Three-spin clusters in a Heisenberg magnet on the infinite star lattice

Site i has spin sᵢ and spin vector Sᵢ (ħ = 1), for which its name also stands. Letters name the sites of a cell, subscripts give the cell's coordinates, and H is the sum of h over all translations. Enclose the ground-state energy per cell, e₀, for
  (a) h = 3a₀₀·b₀₀ + 3a₀₀·c₀₀ + 3b₀₀·c₀₀ + 3d₀₀·f₀₀ + 3d₀₀·g₀₀ + 3f₀₀·g₀₀ + a₀₀·d₀₀ + b₁₀·f₀₀ + c₀₁·g₀₀, with all spins 1/2
  (b) h = 4a₀₀·b₀₀ + 4a₀₀·c₀₀ + 4b₀₀·c₀₀ + 4d₀₀·f₀₀ + 4d₀₀·g₀₀ + 4f₀₀·g₀₀ + a₀₀·d₀₀ + b₁₀·f₀₀ + c₀₁·g₀₀, with all spins 1/2
  (c) h = a₀₀·b₀₀ + a₀₀·c₀₀ + b₀₀·c₀₀ + d₀₀·f₀₀ + d₀₀·g₀₀ + f₀₀·g₀₀ + 3a₀₀·d₀₀ + 3b₁₀·f₀₀ + 3c₀₁·g₀₀, with all spins 1/2
  (d) h = 5a₀₀·b₀₀ + 5a₀₀·c₀₀ + 5b₀₀·c₀₀ + 5d₀₀·f₀₀ + 5d₀₀·g₀₀ + 5f₀₀·g₀₀ + a₀₀·d₀₀ + b₁₀·f₀₀ + c₀₁·g₀₀, with all spins 1/2

Bounds are rounded outwards (lower ones down, upper ones up). Percentages come from the rounded numbers as printed.

(a) Giving each term its own lowest eigenvalue, e₀ ≥ −63/4. On the doublets of three spins ½, the swaps 2Sᵢ·Sⱼ + ½ act as reflections in mirrors 60° apart. So a cluster with couplings u, v, w has the levels −(u + v + w)/4 ± R/2, with R² = u² + v² + w² − uv − uw − vw, and a quartet at (u + v + w)/4. Translates of a term count as the same term. Split h into these parts:
  3a₀₀·b₀₀ + 3a₀₀·c₀₀ + 3b₀₀·c₀₀ has R² = 9 + 9 + 9 − 9 − 9 − 9 = 0, minimum −9/4
  a₀₀·d₀₀ + (1/2)d₀₀·g₀₀ has R² = 1 + 1/4 − 1/2 = 3/4, minimum −3/8 − √3/4
  (5/2)d₀₀·f₀₀ + (5/2)d₀₀·g₀₀ + (5/2)f₀₀·g₀₀ has R² = 25/4 + 25/4 + 25/4 − 25/4 − 25/4 − 25/4 = 0, minimum −15/8
  (1/2)d₀₀·f₀₀ + f₀₀·b₁₀ has R² = 1/4 + 1 − 1/2 = 3/4, minimum −3/8 − √3/4
  (1/2)f₀₀·g₀₀ + g₀₀·c₀₁ has R² = 3/4, minimum −3/8 − √3/4
The shared terms add up: 1/2 + 5/2 = 3 for d₀₀·g₀₀; 5/2 + 1/2 = 3 for d₀₀·f₀₀, f₀₀·g₀₀. So e₀ ≥ −21/4 − 3√3/4 ≥ −6.5491.

For an upper bound, take the state, repeated in every cell, with
  the singlets a₀₀·b₀₀ = d₀₀·f₀₀ = g₀₀·c₀₁ = −3/4
A bond between separate factors of the state gives ⟨Sᵢᶻ⟩⟨Sⱼᶻ⟩. This gives ⟨h⟩ = 3·(−3/4) + 3·(−3/4) − 3/4 = −21/4 = −5.25.

Hence −6.5491 ≤ e₀ ≤ −5.25, a gap of 25% of the trial energy's depth below the spectrum's mean (at 0).

(b) Term by term, e₀ ≥ −81/4. Split h into these parts:
  4a₀₀·b₀₀ + 4a₀₀·c₀₀ + 4b₀₀·c₀₀ has R² = 16 + 16 + 16 − 16 − 16 − 16 = 0, minimum −3
  a₀₀·d₀₀ + (1/2)d₀₀·g₀₀ has R² = 3/4, minimum −3/8 − √3/4
  (7/2)d₀₀·f₀₀ + (7/2)d₀₀·g₀₀ + (7/2)f₀₀·g₀₀ has R² = 49/4 + 49/4 + 49/4 − 49/4 − 49/4 − 49/4 = 0, minimum −21/8
  (1/2)d₀₀·f₀₀ + f₀₀·b₁₀ has R² = 3/4, minimum −3/8 − √3/4
  (1/2)f₀₀·g₀₀ + g₀₀·c₀₁ has R² = 3/4, minimum −3/8 − √3/4
Here 1/2 + 7/2 = 4 for d₀₀·g₀₀; 7/2 + 1/2 = 4 for d₀₀·f₀₀, f₀₀·g₀₀. So e₀ ≥ −27/4 − 3√3/4 ≥ −8.0491.

For an upper bound, take the state, repeated in every cell, with
  the singlets a₀₀·b₀₀ = d₀₀·f₀₀ = g₀₀·c₀₁ = −3/4
This gives ⟨h⟩ = 4·(−3/4) + 4·(−3/4) − 3/4 = −27/4 = −6.75.

Hence −8.0491 ≤ e₀ ≤ −6.75, a gap of 19% of the trial energy's depth below the spectrum's mean (at 0).

(c) Term by term, e₀ ≥ −45/4. Split h into these parts:
  (1/2)a₀₀·b₀₀ + (1/2)a₀₀·c₀₀ + (1/2)b₀₀·c₀₀ has R² = 1/4 + 1/4 + 1/4 − 1/4 − 1/4 − 1/4 = 0, minimum −3/8
  (1/2)a₀₀·c₀₀ + a₀₀·d₀₀ has R² = 3/4, minimum −3/8 − √3/4
  2a₀₀·d₀₀ + d₀₀·g₀₀ has R² = 4 + 1 − 2 = 3, minimum −3/4 − √3/2
  d₀₀·f₀₀ + 2f₀₀·b₁₀ has R² = 1 + 4 − 2 = 3, minimum −3/4 − √3/2
  f₀₀·g₀₀ + 2g₀₀·c₀₁ has R² = 3, minimum −3/4 − √3/2
  f₀₀·b₁₀ + (1/2)a₁₀·b₁₀ has R² = 3/4, minimum −3/8 − √3/4
  g₀₀·c₀₁ + (1/2)b₀₁·c₀₁ has R² = 3/4, minimum −3/8 − √3/4
Here 1/2 + 1/2 = 1 for a₀₀·b₀₀, a₀₀·c₀₀, b₀₀·c₀₀; 1 + 2 = 3 for a₀₀·d₀₀; 2 + 1 = 3 for b₁₀·f₀₀, c₀₁·g₀₀. So e₀ ≥ −15/4 − 9√3/4 ≥ −7.6472.

For an upper bound, take the state, repeated in every cell, with
  the singlets a₀₀·d₀₀ = f₀₀·b₁₀ = g₀₀·c₀₁ = −3/4
This gives ⟨h⟩ = 3·(−3/4) + 3·(−3/4) + 3·(−3/4) = −27/4 = −6.75.

Hence −7.6472 ≤ e₀ ≤ −6.75, a gap of 13% of the trial energy's depth below the spectrum's mean (at 0).

(d) Term by term, e₀ ≥ −99/4. Split h into these parts:
  5a₀₀·b₀₀ + 5a₀₀·c₀₀ + 5b₀₀·c₀₀ has R² = 25 + 25 + 25 − 25 − 25 − 25 = 0, minimum −15/4
  a₀₀·d₀₀ + (1/2)d₀₀·g₀₀ has R² = 3/4, minimum −3/8 − √3/4
  (9/2)d₀₀·f₀₀ + (9/2)d₀₀·g₀₀ + (9/2)f₀₀·g₀₀ has R² = 81/4 + 81/4 + 81/4 − 81/4 − 81/4 − 81/4 = 0, minimum −27/8
  (1/2)d₀₀·f₀₀ + f₀₀·b₁₀ has R² = 3/4, minimum −3/8 − √3/4
  (1/2)f₀₀·g₀₀ + g₀₀·c₀₁ has R² = 3/4, minimum −3/8 − √3/4
Here 1/2 + 9/2 = 5 for d₀₀·g₀₀; 9/2 + 1/2 = 5 for d₀₀·f₀₀, f₀₀·g₀₀. So e₀ ≥ −33/4 − 3√3/4 ≥ −9.5491.

For an upper bound, take the state, repeated in every cell, with
  the singlets a₀₀·b₀₀ = d₀₀·f₀₀ = g₀₀·c₀₁ = −3/4
This gives ⟨h⟩ = 5·(−3/4) + 5·(−3/4) − 3/4 = −33/4 = −8.25.

Hence −9.5491 ≤ e₀ ≤ −8.25, a gap of 16% of the trial energy's depth below the spectrum's mean (at 0).